The one-dimensional soft-Coulomb model of [Li–He]²⁺

Three electrons on a continuous line repel by w(r) = 1/√(r² + 1), in atomic units. Fixed nuclei of charges 3 and 2 at x = −2 and 2 attract each with v(x) = −3/√((x + 2)² + 1) − 2/√((x − 2)² + 1). E is the lowest doublet, and E′ the lowest quartet. Nuclear repulsion is not included.

Bounds, including those on v, orbital energies and Onsager's cost, are rounded outwards (lower ones down, upper ones up). Gaps and the percentage recovered come from the printed numbers.

Cutting the line at ±10 with Neumann conditions can only lower E, and v ≥ −0.539 outside. With one, two or three electrons out there, their repulsion dropped and the rest bounded as below, the energy is at least −4.955 − 0.539 = −5.494, −2.846 − 2 × 0.539 = −3.924 or −3 × 0.539 = −1.617. So a lower bound for |x| < 10 holds on the whole line, up to −5.494.

At the nuclei, v(−2) = −3 − 2/√17 = −3.485 and v(2) = −3/√17 − 2 = −2.728. Inside the cuts, orbitals 1 to 5 have energies of at least −2.846, −2.284, −1.891, −1.453, −1.115. Dropping w gives E ≥ −2 × 2.846 − 2.284 = −7.976.

Onsager: w is positive definite, so the three electrons with countercharges 1.6 and 1 at −2 and 2 have energy ≥ 0, self-terms included. In place of their repulsion, v becomes −1.4/√((x + 2)² + 1) − 1/√((x − 2)² + 1), at a cost of ½(3 + 1.6² + 1²)w(0) + 1.6w(4) ≤ 3.669. The new levels inside the cuts give E ≥ −2 × 1.261 − 1.020 − 3.669 = −7.211, recovering 56% of w's effect (about 1.36).

A preliminary trial state gives E ≤ −6.61. Bazley's inequality w ≥ P[P(w + c)⁻¹P]⁻¹P − c holds for any projection P and shift c > 0. If P keeps the orbital products with energy under the cutoff −6.61 + 3c, all others stay at or above −6.61, and a finite matrix gives the bound. Projected singly, the pairs in the orbitals (1,1,2), even or odd under exchange, would trade means for harmonic means:
pair | number | ⟨w⟩ | 1/⟨1/(w + 0.2)⟩ − 0.2
(1,1) even | 1 | 0.780 | 0.735
(1,2) odd | 1.5 | 0.340 − 0.021 ≈ 0.319 | 0.295
(1,2) even | 0.5 | 0.340 + 0.021 ≈ 0.361 | 0.315
First order is about −7.976 + 0.780 + 1.5 × 0.319 + 0.5 × 0.361 ≈ −6.537. The cutoff −6.01 keeps 21 doublets and gives −6.632. The best trial state's main configurations in the first eight orbitals have these uncertified weights.
orbitals | energy | in that matrix's lowest state | in the best trial state
(1,1,2) | −2 × 2.846 − 2.284 = −7.976 | 0.9110 | 0.9081
(1,1,3) | −2 × 2.846 − 1.891 = −7.583 | 0.0644 | 0.0638
(1,1,4) | −2 × 2.846 − 1.453 = −7.145 | 0.0126 | 0.0126
(1,2,4) | −2.846 − 2.284 − 1.453 = −6.583 | 0.0038 | 0.0048
(1,2,3) | −2.846 − 2.284 − 1.891 = −7.021 | 0.0049 | 0.0045
(2,3,3) | −2.284 − 2 × 1.891 = −6.066 | 0.0015 | 0.0021
(1,2,5) | −2.846 − 2.284 − 1.115 = −6.245 | 0.0009 | 0.0012
all others | – | 0.0009 | 0.0029

Rayleigh–Ritz with walls at ±10 gives upper bounds, and gaps are relative to w's effect, 1.36.
c | cutoff | Neumann states | lower | upper | gap | time
0.2 | −6.01 | 21 | −6.632 | −6.615 | 1.3% | 30 ms
0.5 | −5.11 | 62 | −6.6244 | −6.6184 | 0.44% | 40 ms
1 | −3.61 | 231 | −6.6213 | −6.6198 | 0.11% | 60 ms
2 | −0.61 | 1114 | −6.62044 | −6.62023 | 0.015% | 0.57 s
So −6.62044 ≤ E ≤ −6.62023. The trial state has ⟨Σw⟩ ≈ 1.30 and largest natural occupations 1.991, 1.000, 0.008, 0.001, with 1.99 and 1.01 electrons nearest to x = −2 and 2.

The same method encloses the other state.
state | bound without w (inside the cuts) | main orbitals and weight | lower | upper | minus E
lowest quartet | −7.021 | (1,2,3), 95% | −5.920284 | −5.920246 | [0.699946, 0.700194]

Moving the two nuclei gives:
distance | nuclear repulsion | that plus E | E′ − E
3 | 6w(3) = 1.8974 | [−5.11043, −5.10993] | [0.78231, 0.78303]
3.5 | 6w(3.5) = 1.6483 | [−5.14227, −5.14177] | [0.72652, 0.72721]
4 | 6w(4) = 1.455214 | [−5.16523, −5.16501] | [0.699946, 0.700194]
4.5 | 6w(4.5) = 1.3016 | [−5.1847, −5.1831] | [0.68925, 0.69123]
5.5 | 6w(5.5) = 1.0733 | [−5.2137, −5.2120] | [0.69010, 0.69216]
The total falls at each step outwards.